Sums of squares for a spin-½ chain with XX, X and Z terms

Each site n ∈ ℤ has a spin ½, with Pauli matrices Xₙ, Yₙ, Zₙ, and

H = Σₙ [XₙXₙ₊₁ − Xₙ + 2 Zₙ].

Bound the ground-state energy per site, e, by writing H as a constant plus squares.

Bounds are rounded outwards (lower ones down, upper ones up), but values after ≈ are rounded to the nearest. Gaps come from the printed numbers, unless stated otherwise.

Term by term, e ≥ −4. Anticommuting terms do better: (X₁X₂ + 2Z₁)² = 5, which leaves −X₁, so e ≥ −√5 − 1 ≥ −3.237.

A square A†A has a nonnegative mean, and a Pauli string's lies in [−1, 1]. Write ≃ for equality once summed over translates.
A = 2 − 3X₁ − 7X₂ + 6iY₂ has A†A = 98 − 12X₁ − 28X₂ + 84Z₂ + 42X₁X₂ ≃ 98 − 40X₁ + 84Z₁ + 42X₁X₂.
The summand of H is then ≃ (1/42) A†A − 7/3 − (1/21) X₁, so e ≥ −7/3 − 1/21 = −50/21 ≈ −2.3810.

A better choice:
B = 7 − 4X₃ + 4Z₃ + 11X₂X₃ − 9iY₂X₃ + 2iY₁X₃ has B†B = 287 − 88X₂ + 198Z₂ − 56X₃ + 56Z₃ − 36Y₁Y₂ + 154X₂X₃ + 72Y₂Y₃ − 16Y₁Y₃ ≃ 287 − 144X₁ + 254Z₁ + 154X₁X₂ + 36Y₁Y₂ − 16Y₁Y₃.
C = 7 − 2X₃ + 7Z₃ + 2iY₂X₃ + 2X₃X₄ − iY₁X₃ has C†C = 111 − 28X₃ + 98Z₃ − 8X₄ − 4Y₁Y₂ − 28Y₂Y₃ + 28X₃X₄ + 14Y₁Y₃ ≃ 111 − 36X₁ + 98Z₁ + 28X₁X₂ − 32Y₁Y₂ + 14Y₁Y₃.
The summand of H is then ≃ 0.00539 B†B + 0.0061 C†C − 2.22403 − 0.00424 X₁ + 0.03314 Z₁ − 0.00086 X₁X₂ + 0.00116 Y₁Y₂ + 0.00084 Y₁Y₃, so e ≥ −2.26427, after subtracting the sizes of the leftover strings.

Matrix-product states of bond dimension χ give e ≤ −2.231332 (χ = 2) and −2.231351 (χ = 4 to 32). From its unrounded means, the best has ⟨B†B⟩ = 3.15 and ⟨C†C⟩ = 1.11. With their weights these contribute 0.0170 + 0.0068 = 0.0238 to its excess of about 0.0329 over −2.26427, and the leftover strings the rest. The best product state found has −2.124024, which puts the correlation energy at about 0.107327. Gaps to −2.231351 below are fractions of that.

A semidefinite program finds the best squares built from all strings, of limited length, in a window of sites, with leftover terms of H bounded by their size:

most factors | most sites spanned | window | strings | e ≥ | gap | time
1 | 1 | 4 | 13 | −2.251 | 18% | 0.01 s
1 | 1 | 12 | 37 | −2.243 | 11% | 0.03 s
2 | 2 | 4 | 40 | −2.2372 | 5.4% | 0.03 s
2 | 2 | 10 | 112 | −2.231411 | 0.056% | 0.4 s
2 | 3 | 6 | 100 | −2.23197 | 0.58% | 0.2 s
3 | 3 | 4 | 112 | −2.2372 | 5.4% | 0.1 s
3 | 3 | 6 | 208 | −2.23197 | 0.58% | 2 s
2 | 3 | 10 | 184 | −2.231365 | 0.013% | 2 s

So −2.231365 ≤ e ≤ −2.231351. The lower bound comes from the row (2, 3, 10), by a separate certificate that is not printed. The row (2, 2, 10) falls from −2.231411 to −2.23217 when the squares may not use Yₙ anywhere, −2.23208 without Xₙ, −2.231448 without ZₙXₙ₊₁, −2.231448 without XₙZₙ₊₁, −2.231433 without XₙYₙ₊₁, −2.231433 without YₙXₙ₊₁ and −2.231429 without Zₙ. Dropping XₙXₙ₊₁ alone widens its unrounded gap by under 17%. Other strings, which it uses no more than these, were not tested.

uncertified mean | best row's optimum | trial state
XₙXₙ₊₁ | −0.175 | −0.175
Xₙ | 0.210 | 0.210
Zₙ | −0.923 | −0.923
YₙYₙ₊₁ | 0.207 | 0.207
YₙYₙ₊₂ | −0.022 | −0.022